A strict-correlation bound on the ground state of four electrons hopping on 8 sites of a triangular lattice

A finite lattice model has four spin-½ electrons, at most two per site. Along two unit vectors at 60°, the sites are A (3,0), B (3,1), C (1,2), D (2,2), E (0,3), F (1,3), G (2,3), H (2,4):

     A
      B
   C D
  E F G
       H

The softened Coulomb pair energy 240/(r + 1) is rounded to w = 120, 88, 80, 66, 60, 52 at squared distances r² = 1, 3, 4, 7, 9, 13. A pair on one site has w = 240. A trap 6r² around D gives the rounded site energies v = A 18, B 6, C 6, D 0, E 18, F 6, G 6, H 24. With n_i counting the particles on site i, the Hamiltonian is Ĥ = T + Σ v_i n_i + W, where W is the total repulsion and T hops with amplitude −t = −10 along the bonds AB, BD, CD, CE, CF, DF, DG, EF, FG, GH. E₀ is its lowest eigenvalue.

Bounds are rounded outwards (lower ones down, upper ones up). Gaps come from the printed numbers.

The pair energies are
    A   B   C   D   E   F   G   H
A 240 120  80  88  60  66  66  52
B     240  88 120  66  80  88  66
C         240 120 120 120  88  66
D             240  88 120 120  80
E                 240 120  80  66
F                     240 120  88
G                         240 120
H                             240

Upper bounds. Without hopping, the best configuration (list of occupied sites) is ADEH, with repulsion 88 + 60 + 52 + 88 + 80 + 66 = 434 and site energy 60, so E₀ ≤ 494. A trial vector from diagonalizing 784 states of least |S_z| gives E₀ ≤ 463.08, with ⟨n⟩ = A 0.93, B 0.17, C 0.28, D 0.48, E 0.80, F 0.24, G 0.14, H 0.96. Gaps are relative to the 30.92 that hopping gains.

Lower bounds. For any potential u, Ĥ = (T + Σ (v_i + u_i) n_i) + (W − Σ u_i n_i). The first part describes free fermions, and is at least the sum of its lowest filled levels, which are rounded down here. The second is classical, and is at least its minimum over the 266 configurations.
1. Take u = 0. The filled levels sum to −2·25.42 − 2·3.16 = −57.16. The classical minimum is 430, at ABEH. So E₀ ≥ 372.84 (gap 292%).
2. Take u = −v, which leaves bare hopping. The filled levels sum to −2·30.67 − 2·12.23 = −85.80. The classical minimum is 434 + 60 = 494, at ADEH. So E₀ ≥ 408.20 (gap 177%).
3. Take the mean field of the trial occupations, Σ_{j≠i} w_ij ⟨n_j⟩ + 120⟨n_i⟩, rounded and shifted: u = (0, 42, 61, 66, 22, 72, 63, 2). The filled levels sum to 2·14.76 + 2·23.35 = 76.22. The classical minimum is 508 − 177 = 331, at BCFH. So E₀ ≥ 407.22 (gap 181%).
4. Maximize over u, which is Kohn–Sham theory with the strictly correlated functional, and round: u = (8, 39, 41, 43, 10, 50, 50, 0). The filled levels sum to 2·13.73 + 2·21.28 = 70.02. The classical minimum is 480 − 107 = 373, at ABEG (tied with ABEH, ACFH, ACGH and ADEH). So E₀ ≥ 443.02 (gap 65%).

Before u is rounded, mixtures of the free ground states and of the classical minima share one density, A 1.00, B 0.28, C 0.35, D 0.38, E 0.65, F 0.31, G 0.18, H 0.86 (uncertified; rounding makes them total 4.01). The gap of 20.06 has two sources: the trial vector lies 11.46 above step 4's sum of levels and 8.60 above its classical minimum. Eight of the vector's likeliest configurations are
configuration | repulsion W | Σu | W − Σu above its minimum | probability
ADEH | 88 + 60 + 52 + 88 + 80 + 66 = 434 | 61 | 0 | 0.350
ACEH | 80 + 60 + 52 + 120 + 66 + 66 = 444 | 59 | 12 | 0.105
AEFH | 60 + 66 + 52 + 120 + 66 + 88 = 452 | 68 | 11 | 0.102
ABEH | 120 + 60 + 52 + 66 + 66 + 66 = 430 | 57 | 0 | 0.075
AEGH | 60 + 66 + 52 + 80 + 66 + 120 = 444 | 68 | 3 | 0.069
ACFH | 80 + 66 + 52 + 120 + 66 + 88 = 472 | 99 | 0 | 0.054
ACDH | 80 + 88 + 52 + 120 + 66 + 80 = 486 | 92 | 21 | 0.043
ADFH | 88 + 66 + 52 + 120 + 80 + 88 = 494 | 101 | 20 | 0.034

Changing the hopping, with u optimized anew and each gap relative to that hopping's gain:
t | E₀ ≥, with u = 0 | E₀ ≥, best u | E₀ ≤ | gap
2 | 433.3 | 488.71 | 491.84 | 145%
8 | 389.0 | 456.11 | 472.68 | 78%
10 | 372.8 | 443.02 | 463.08 | 65%
20 | 289.2 | 371.44 | 402.90 | 35%
80 | −223.5 | −115.30 | −58.11 | 10%
200 | −1252.4 | −1129.57 | −1053.99 | 4.9%